Counting the bound states of the well (2 + r)/(1 + r)⁶

In the continuum in three dimensions, H = −∇² + V(r) (ħ = 1, mass ½), with V(r) = −1200(2 + r)/(1 + r)⁶. For E = 0, −200 and −500, limit the number N(ℓ) of levels below E with angular momentum ℓ, and the total Σ(2ℓ + 1)N(ℓ).

Limits and their constants are rounded outwards to the digits shown (lower ones down, upper ones up), before being turned into whole counts. The tables' limits and the percentages come from the printed numbers.

In t = ln r, N(ℓ) counts the levels of −d²/dt² − q below −λ², where λ = ℓ + ½ and q = r²(E − V). At E = 0, q = 1200r²(2 + r)/(1 + r)⁶, which peaks at r ≈ 0.59. As q ≤ 66.96 ≤ 8.5², only ℓ ≤ 7 can count (Hardy). Each nodal interval needs its own share of ∫q₊^p dt, where q₊ = max(q, 0) (Bargmann for p = 1, otherwise Glaser–Martin–Grosse–Thirring):
∫q₊ dt = 160, times 1/2, gives N ≤ 80.00/λ
∫q₊² dt = 568000/77 ≈ 7376.6, times 3/16, gives N ≤ 1384/λ³
∫q₊⁴ dt ≈ 2.3074×10⁷, times 945/8192, gives N ≤ 2662000/λ⁷
∫√q₊ dt ≈ 29.109, times 2/π, gives N ≤ 18.54, as V is monotonic (Calogero–Cohn)
Solvable wells in t, with y ∝ r^b, give both limits. Pöschl and Teller's c + Ay/(1 + y)² has ⌈(√(A + b²/4) − 2√(λ² − c))/b − ½⌉ levels. A negative count means none. Interval arithmetic proves:
(a) Aimed at ℓ = 5, y = (r/0.59)^(3/2) allows q ≥ −10.33 + 308y/(1 + y)², so N ≥ ⌈11.210 − 4√(λ² + 10.33)/3⌉.
(b) Aimed at ℓ = 0, y = (r/0.53)^(3/2) allows q ≥ −3.72 + 252y/(1 + y)², so N ≥ ⌈10.094 − 4√(λ² + 3.72)/3⌉.
(c) Aimed at ℓ = 5, y = (r/0.57)² allows q ≤ 11.67 + 248y/(1 + y)², so N ≤ ⌈7.390 − √(λ² − 11.67)⌉ for λ² > 11.67.
(d) Aimed at ℓ = 0, y = (r/0.59)^(3/2) allows q ≤ 268y/(1 + y)², so N ≤ ⌈10.426 − 4λ/3⌉.
The table has the three integral limits that depend on λ, which are to be rounded down, and the lettered ones, which are to be rounded up. Then come the range that all the limits prove, Calogero and Cohn's included, and the true N from a validated node count.
ℓ | p=1 | p=2 | p=4 | (a) | (b) | (c) | (d) | proved | N
0 | 160 | 11100 | 341000000 | 6.87 | 7.43 | none | 9.76 | 8–10 | 9
1 | 53.4 | 411 | 156000 | 6.48 | 6.83 | none | 8.43 | 7–9 | 8
2 | 32.0 | 88.6 | 4370 | 5.78 | 5.88 | none | 7.10 | 6–8 | 7
3 | 22.9 | 32.3 | 414 | 4.87 | 4.76 | 6.63 | 5.76 | 5–6 | 6
4 | 17.8 | 15.2 | 71.3 | 3.83 | 3.56 | 4.47 | 4.43 | 4–5 | 5
5 | 14.6 | 8.32 | 17.5 | 2.71 | 2.32 | 3.08 | 3.10 | 3–4 | 3
6 | 12.4 | 5.04 | 5.44 | 1.54 | 1.05 | 1.87 | 1.76 | 2 | 2
7 | 10.7 | 3.29 | 1.995 | 0.33 | −0.24 | 0.72 | 0.43 | 1 | 1
The total, 229, is bracketed by 8 + 21 + 30 + 35 + 36 + 33 + 26 + 15 = 204 and 10 + 27 + 40 + 42 + 45 + 44 + 26 + 15 = 249. For ℓ ≤ 7, Bargmann alone allows 1246, and all the integrals 591. Numerically, as λ rises from ½, N drops at λ ≈ 0.87, 1.85, 2.78, 3.67, 4.54, 5.38, 6.20, 7.00 and 7.80. These have Σλ ≈ 40.09 and Σλ³ ≈ 1383, which are 50% and 99.9% of their Lieb–Thirring limits, 80.00 and 1384.

At E = −200, q = 200r²(−1 + 12/(1 + r)⁶ + 6r/(1 + r)⁶), which peaks at r ≈ 0.31 and vanishes at 0.579. As q ≤ 33.5 ≤ 6.5², only ℓ ≤ 5 can count. The integrals are about 49.323, 1156.2, 915710 and 12.469, so N ≤ 24.67/λ, 216.8/λ³, 105700/λ⁷ and 7.94.
Morse's c + A(2y − y²) has ⌈(√A − √(λ² − c))/|b| − ½⌉ levels.
(a) Aimed at ℓ = 4, y = r/0.31 allows q ≥ −13.89 + 47(2y − y²), so N ≥ ⌈6.355 − √(λ² + 13.89)⌉.
(b) Aimed at ℓ = 0, y = (r/0.33)^(5/4) allows q ≥ −1.68 + 32(2y − y²), so N ≥ ⌈4.025 − 4√(λ² + 1.68)/5⌉.
(c) Aimed at ℓ = 4, y = (r/0.29)³ allows q ≤ 10.46 + 96y/(1 + y)², so N ≤ ⌈2.805 − 2√(λ² − 10.46)/3⌉ for λ² > 10.46.
(d) Aimed at ℓ = 0, y = (r/0.27)² allows q ≤ 0.03 + 140y/(1 + y)², so N ≤ ⌈5.438 − √(λ² − 0.03)⌉.
ℓ | p=1 | p=2 | p=4 | (a) | (b) | (c) | (d) | proved | N
0 | 49.4 | 1740 | 13600000 | 2.59 | 2.91 | none | 4.97 | 3–5 | 4
1 | 16.5 | 64.3 | 6190 | 2.33 | 2.43 | none | 3.95 | 3–4 | 3
2 | 9.87 | 13.9 | 174 | 1.86 | 1.77 | none | 2.95 | 2–3 | 2
3 | 7.05 | 5.06 | 16.5 | 1.24 | 1.03 | 1.92 | 1.95 | 2 | 2
4 | 5.49 | 2.38 | 2.83 | 0.51 | 0.27 | 0.72 | 0.95 | 1 | 1
5 | 4.49 | 1.31 | 0.70 | −0.29 | −0.50 | −0.16 | −0.05 | 0 | 0
The total, 46, is bracketed by 3 + 9 + 10 + 14 + 9 = 45 and 5 + 12 + 15 + 14 + 9 = 55.

At E = −500, q = 100r²(−5 + 24/(1 + r)⁶ + 12r/(1 + r)⁶), which peaks at r ≈ 0.20 and vanishes at 0.333. As q ≤ 15.39 ≤ 4.5², only ℓ ≤ 3 can count. The integrals are about 20.426, 216.92, 35925 and 7.7667, so N ≤ 10.22/λ, 40.68/λ³, 4145/λ⁷ and 4.95.
(a) Aimed at ℓ = 0, y = (r/0.2)^(3/2) allows q ≥ −0.31 + 15(2y − y²), so N ≥ ⌈2.081 − 2√(λ² + 0.31)/3⌉.
(b) Aimed at ℓ = 2, y = (r/0.18)³ allows q ≤ 3.05 + 52y/(1 + y)², so N ≤ ⌈1.956 − 2√(λ² − 3.05)/3⌉ for λ² > 3.05.
(c) Aimed at ℓ = 0, y = (r/0.15)^(5/2) allows q ≤ 0.18 + 76y/(1 + y)², so N ≤ ⌈3.023 − 4√(λ² − 0.18)/5⌉.
ℓ | p=1 | p=2 | p=4 | (a) | (b) | (c) | proved | N
0 | 20.5 | 326 | 531000 | 1.58 | none | 2.82 | 2–3 | 2
1 | 6.82 | 12.1 | 243 | 1.01 | none | 1.88 | 2 | 2
2 | 4.09 | 2.61 | 6.80 | 0.37 | 0.77 | 1.06 | 1 | 1
3 | 2.92 | 0.95 | 0.65 | −0.29 | −0.06 | 0.25 | 0 | 0
The total, 13, is bracketed by 2 + 6 + 5 = 13 and 3 + 6 + 5 = 14.